From DQG towards DQG+T1+T2, one inequality at a time: triplet PH₂⁺ with H1–P–H2 at 180°, (6e, 6o)

The model geometry, chosen for the triplet, is C2v, with these bond lengths in Å: each P–H 1.42. Angle: H1–P–H2 123°. From there the angle H1–P–H2 is set to 180°. H is the Coulomb Hamiltonian of 6 electrons in the 6 natural orbitals of a ³B₁ CASSCF/cc-pVDZ solution, with 5 inner orbitals (3 a₁, 1 b₁, 1 b₂) kept full. This finite model is defined by its integrals in double precision, and its lower bounds say nothing about the continuum.

Orbitals (C2v labels; main atomic weights):
1 (a₁): σ(P–H); P 3s 65%, H 1s 28%
2 (b₂): σ(P–H); P 3p 54%, H 1s 43%
3 (a₁), 4 (b₁): P 3pπ
5 (a₁): σ*(P–H); H 1s 62%, P 3s 30%
6 (b₂): σ*(P–H); H 1s 52%, P 3p 45%

The determinant Φ with occupations |221100⟩ and unpaired spins up lies at −341.4803 hartree. E is H's lowest triplet eigenvalue, in millihartree (mEh) from there, and −E will be called the correlation energy. Starting from the DQG lower bound, how much does each short violated inequality of type T1 or T2 buy?

Energy bounds are rounded outwards (lower ones down, upper ones up). The gaps and percentages that follow come from the printed numbers.

⟨H⟩ is linear in the one- and two-electron density matrices (the moments), so its minimum under conditions that every state obeys is a lower bound, here certified in interval arithmetic. The minimizing moments are called the optimum. With annihilators a, occupations n = a†a and their total N, ⟨B†B⟩ ≥ 0 for any linear combination B of monomials aa (D), a†a† (Q) or a†a (G). For aaa (T1) or a†aa (T2), the three-electron terms cancel in ⟨B†B + BB†⟩ ≥ 0. With S_z = S = 1, the sum rules are ⟨X(N↑ − 4)⟩ = ⟨X(N↓ − 2)⟩ = ⟨XS₊⟩ = 0 for X = 1 or a†a.

Full CI (51 ³B₁ functions) gives a state Ψ with the leading weights |221100⟩ 0.943, |121110⟩ 0.025, |201120⟩ 0.016, |111111⟩ 0.0077, |021120⟩ 0.0033, |211101⟩ 0.0030 and occupations 1.959, 1.954, 1.000, 1.000, 0.072, 0.015. Ψ proves E ≤ −51.6079 and is numerically exact, so a lower bound's gap to that is its own slack. DQG gives E ≥ −53.259, a gap of 3.2% of the correlation energy, and DQG+T1+T2 gives E ≥ −51.6083 (0.00078%, in 2.9 s). Each step below finds a few monomials that expose a violation in the last optimum, imposes the condition on all their combinations (a small block of its matrix), and minimizes again. Progress is given as a share of the way from DQG to DQG+T1+T2. Moments are uncertified, and those of the DQG optimum include the occupations 1.958, 1.952, 1.000, 1.000, 0.074, 0.017.

Step 1. The optimum violates T1 on orbitals 1, 2 [σ(P–H)] and 5 [σ*(P–H)]. Take B₁ = a₂↓a₂↑a₁↓ and B₂ = a₅↓a₅↑a₁↓ (braces are anticommutators).
rounded mean of | Ψ | DQG
{B₁†, B₁} = n₁↓n₂↑n₂↓ + (1−n₁↓)(1−n₂↑)(1−n₂↓) = 1 − n₁↓ − n₂↑ − n₂↓ + n₁↓n₂↑ + n₁↓n₂↓ + n₂↑n₂↓ | 0.9491 | 0.9543
{B₂†, B₂} = n₁↓n₅↑n₅↓ + (1−n₁↓)(1−n₅↑)(1−n₅↓) | 0.0165 | 0.0137
{B₁†, B₂} = [n₁↓ + (1−n₁↓)]a†₂↑a†₂↓a₅↓a₅↑ = a†₂↑a†₂↓a₅↓a₅↑ | −0.1230 | −0.1241
In the last column the cross term's size exceeds the Cauchy–Schwarz limit √(0.9543×0.0137) = 0.1143. For B = B₁ + 7B₂, ⟨B†B + BB†⟩ = 0.9543 + 49×0.0137 − 14×0.1241 = −0.1118, against 0.0356 in Ψ. Then E ≥ −53.063, up by 0.196, and 12% of the way.

Step 2. The optimum violates T1 on orbitals 1, 2 [σ(P–H)] and 5, 6 [σ*(P–H)]. Take B₁ = a₆↓a₂↓a₂↑ and B₂ = a₅↓a₂↑a₁↓.
rounded mean of | Ψ | after step 1
{B₁†, B₁} = n₂↑n₂↓n₆↓ + (1−n₂↑)(1−n₂↓)(1−n₆↓) = 1 − n₂↑ − n₂↓ − n₆↓ + n₂↑n₂↓ + n₂↑n₆↓ + n₂↓n₆↓ | 0.0165 | 0.0170
{B₂†, B₂} = n₁↓n₂↑n₅↓ + (1−n₁↓)(1−n₂↑)(1−n₅↓) | 0.0023 | 0.0003
{B₁†, B₂} = −[n₂↑ + (1−n₂↑)]a†₂↓a†₆↓a₅↓a₁↓ = −a†₂↓a†₆↓a₅↓a₁↓ | −0.0054 | −0.0049
In the last column the cross term's size exceeds the Cauchy–Schwarz limit √(0.0170×0.0003) = 0.0023. For B = B₁ + 3B₂, ⟨B†B + BB†⟩ = 0.0170 + 9×0.0003 − 6×0.0049 = −0.0097, against 0.0048 in Ψ. Then E ≥ −53.021, up by 0.042, and 14% of the way.

Step 3. The optimum violates T1 on orbitals 1, 2 [σ(P–H)] and 5, 6 [σ*(P–H)]. Take B₁ = a₆↑a₂↓a₂↑ and B₂ = a₆↑a₅↑a₁↓.
rounded mean of | Ψ | after step 2
{B₁†, B₁} = n₂↑n₂↓n₆↑ + (1−n₂↑)(1−n₂↓)(1−n₆↑) = 1 − n₂↑ − n₂↓ − n₆↑ + n₂↑n₂↓ + n₂↑n₆↑ + n₂↓n₆↑ | 0.0165 | 0.0152
{B₂†, B₂} = n₁↓n₅↑n₆↑ + (1−n₁↓)(1−n₅↑)(1−n₆↑) | 0.0067 | 0.0062
{B₁†, B₂} = [n₆↑ + (1−n₆↑)]a†₂↑a†₂↓a₅↑a₁↓ = a†₂↑a†₂↓a₅↑a₁↓ | 0.0100 | 0.0109
In the last column the cross term's size exceeds the Cauchy–Schwarz limit √(0.0152×0.0062) = 0.0097. For B = B₁ − 2B₂, ⟨B†B + BB†⟩ = 0.0152 + 4×0.0062 − 4×0.0109 = −0.0036, against 0.0033 in Ψ. Then E ≥ −52.982, up by 0.039, and 17% of the way.

Step 4. The optimum violates T1 on orbitals 1, 2 [σ(P–H)] and 5, 6 [σ*(P–H)]. Take B₁ = a₆↑a₅↓a₂↓ and B₂ = a₆↑a₂↓a₁↓.
rounded mean of | Ψ | after step 3
{B₁†, B₁} = n₂↓n₅↓n₆↑ + (1−n₂↓)(1−n₅↓)(1−n₆↑) = 1 − n₂↓ − n₅↓ − n₆↑ + n₂↓n₅↓ + n₂↓n₆↑ + n₅↓n₆↑ | 0.0058 | 0.0058
{B₂†, B₂} = n₁↓n₂↓n₆↑ + (1−n₁↓)(1−n₂↓)(1−n₆↑) | 0.0011 | 0.0007
{B₁†, B₂} = −[n₂↓n₆↑ − (1−n₂↓)(1−n₆↑)]a†₅↓a₁↓ = (1 − n₂↓ − n₆↑)a†₅↓a₁↓ | 0.0017 | 0.0033
In the last column the cross term's size exceeds the Cauchy–Schwarz limit √(0.0058×0.0007) = 0.0020. For B = B₁ − 2B₂, ⟨B†B + BB†⟩ = 0.0058 + 4×0.0007 − 4×0.0033 = −0.0046, against 0.0034 in Ψ. Then E ≥ −52.953, up by 0.029, and 19% of the way.

Step 5. The optimum violates T1 on orbitals 2 [σ(P–H)] and 5, 6 [σ*(P–H)]. Take B₁ = a₆↓a₅↑a₂↓ and B₂ = a₆↓a₅↓a₂↑.
rounded mean of | Ψ | after step 4
{B₁†, B₁} = n₂↓n₅↑n₆↓ + (1−n₂↓)(1−n₅↑)(1−n₆↓) = 1 − n₂↓ − n₅↑ − n₆↓ + n₂↓n₅↑ + n₂↓n₆↓ + n₅↑n₆↓ | 0.0038 | 0.0021
{B₂†, B₂} = n₂↑n₅↓n₆↓ + (1−n₂↑)(1−n₅↓)(1−n₆↓) | 0.0011 | 0.0003
{B₁†, B₂} = [n₆↓ + (1−n₆↓)]a†₂↓a†₅↑a₅↓a₂↑ = a†₂↓a†₅↑a₅↓a₂↑ | 0.0009 | 0.0017
In the last column the cross term's size exceeds the Cauchy–Schwarz limit √(0.0021×0.0003) = 0.0008. For B = B₁ − B₂, ⟨B†B + BB†⟩ = 0.0021 + 0.0003 − 2×0.0017 = −0.0010, against 0.0031 in Ψ. Then E ≥ −52.931, up by 0.022, and 20% of the way.

Step 6. The optimum violates T1 on orbitals 1, 2 [σ(P–H)] and 5, 6 [σ*(P–H)]. Take B₁ = a₅↑a₂↓a₂↑, B₂ = a₆↑a₂↑a₁↓ and B₃ = a₆↓a₂↑a₁↑.
rounded mean of | Ψ | after step 5
{B₁†, B₁} = n₂↑n₂↓n₅↑ + (1−n₂↑)(1−n₂↓)(1−n₅↑) = 1 − n₂↑ − n₂↓ − n₅↑ + n₂↑n₂↓ + n₂↑n₅↑ + n₂↓n₅↑ | 0.0238 | 0.0240
{B₂†, B₂} = n₁↓n₂↑n₆↑ + (1−n₁↓)(1−n₂↑)(1−n₆↑) | 0.0037 | 0.0017
{B₃†, B₃} = n₁↑n₂↑n₆↓ + (1−n₁↑)(1−n₂↑)(1−n₆↓) | 0.0012 | 0.0012
{B₁†, B₂} = −[n₂↑ + (1−n₂↑)]a†₂↓a†₅↑a₆↑a₁↓ = −a†₂↓a†₅↑a₆↑a₁↓ | −0.0074 | −0.0067
{B₁†, B₃} = −[n₂↑ + (1−n₂↑)]a†₂↓a†₅↑a₆↓a₁↑ = −a†₂↓a†₅↑a₆↓a₁↑ | 0.0009 | 0.0006
{B₂†, B₃} = [n₂↑ + (1−n₂↑)]a†₁↓a†₆↑a₆↓a₁↑ = a†₁↓a†₆↑a₆↓a₁↑ | 0.0009 | 0.0014
For B = B₁ + 3B₂ − 2B₃, the last column gives ⟨B†B + BB†⟩ = 0.0240 + 9×0.0017 + 4×0.0012 − 6×0.0067 − 4×0.0006 − 12×0.0014 = −0.0153, against 0.0031 in Ψ. Then E ≥ −52.747, up by 0.184, and 31% of the way.

Step 7. The optimum violates T1 on orbitals 1, 2 [σ(P–H)] and 5, 6 [σ*(P–H)]. Take B₁ = a₆↓a₆↑a₁↓, B₂ = a₆↓a₅↑a₂↓ and B₃ = a₆↓a₅↓a₂↑.
rounded mean of | Ψ | after step 6
{B₁†, B₁} = n₁↓n₆↑n₆↓ + (1−n₁↓)(1−n₆↑)(1−n₆↓) = 1 − n₁↓ − n₆↑ − n₆↓ + n₁↓n₆↑ + n₁↓n₆↓ + n₆↑n₆↓ | 0.0237 | 0.0235
{B₂†, B₂} = n₂↓n₅↑n₆↓ + (1−n₂↓)(1−n₅↑)(1−n₆↓) | 0.0038 | 0.0026
{B₃†, B₃} = n₂↑n₅↓n₆↓ + (1−n₂↑)(1−n₅↓)(1−n₆↓) | 0.0011 | 0.0007
{B₁†, B₂} = [n₆↓ + (1−n₆↓)]a†₁↓a†₆↑a₅↑a₂↓ = a†₁↓a†₆↑a₅↑a₂↓ | 0.0074 | 0.0069
{B₁†, B₃} = [n₆↓ + (1−n₆↓)]a†₁↓a†₆↑a₅↓a₂↑ = a†₁↓a†₆↑a₅↓a₂↑ | −0.0007 | −0.0007
{B₂†, B₃} = [n₆↓ + (1−n₆↓)]a†₂↓a†₅↑a₅↓a₂↑ = a†₂↓a†₅↑a₅↓a₂↑ | 0.0009 | 0.0013
For B = B₁ − 3B₂ + 3B₃, the last column gives ⟨B†B + BB†⟩ = 0.0235 + 9×0.0026 + 9×0.0007 − 6×0.0069 − 6×0.0007 − 18×0.0013 = −0.0158, against 0.0030 in Ψ. Then E ≥ −52.654, up by 0.093, and 37% of the way.

Step 8. The optimum violates T1 on orbitals 2 [σ(P–H)] and 5, 6 [σ*(P–H)]. Take B₁ = a₆↑a₅↓a₅↑ and B₂ = a₆↑a₂↓a₂↑.
rounded mean of | Ψ | after step 7
{B₁†, B₁} = n₅↑n₅↓n₆↑ + (1−n₅↑)(1−n₅↓)(1−n₆↑) = 1 − n₅↑ − n₅↓ − n₆↑ + n₅↑n₅↓ + n₅↑n₆↑ + n₅↓n₆↑ | 0.9436 | 0.9435
{B₂†, B₂} = n₂↑n₂↓n₆↑ + (1−n₂↑)(1−n₂↓)(1−n₆↑) | 0.0165 | 0.0158
{B₁†, B₂} = [n₆↑ + (1−n₆↑)]a†₅↑a†₅↓a₂↓a₂↑ = a†₅↑a†₅↓a₂↓a₂↑ | −0.1230 | −0.1238
In the last column the cross term's size exceeds the Cauchy–Schwarz limit √(0.9435×0.0158) = 0.1221. For B = B₁ + 7B₂, ⟨B†B + BB†⟩ = 0.9435 + 49×0.0158 − 14×0.1238 = −0.0155, against 0.0301 in Ψ. Then E ≥ −52.635, up by 0.019, and 38% of the way.

Some later steps, taken in the same way:
step | type | the block's lowest eigenvalue | E ≥ | of the way | gap over −E
10 | T1 | −0.00043 | −52.564 | 42% | 1.9%
15 | T1 | −0.00030 | −52.474 | 48% | 1.7%
20 | T1 | −0.00020 | −52.441 | 50% | 1.6%
30 | T1 | −0.00011 | −52.373 | 54% | 1.5%
40 | T1 | −0.00030 | −52.337 | 56% | 1.4%

At step 10, withdrawing the block of step 1, 2, 3, 4, 5, 6, 7 or 8 would cost 0.037, 0.019, under 0.001, under 0.001, under 0.001, 0.072, 0.106 or 0.019 mEh. After step 40, the whole matrices still have an eigenvalue of −0.00075 in T1 and −0.0013 in T2.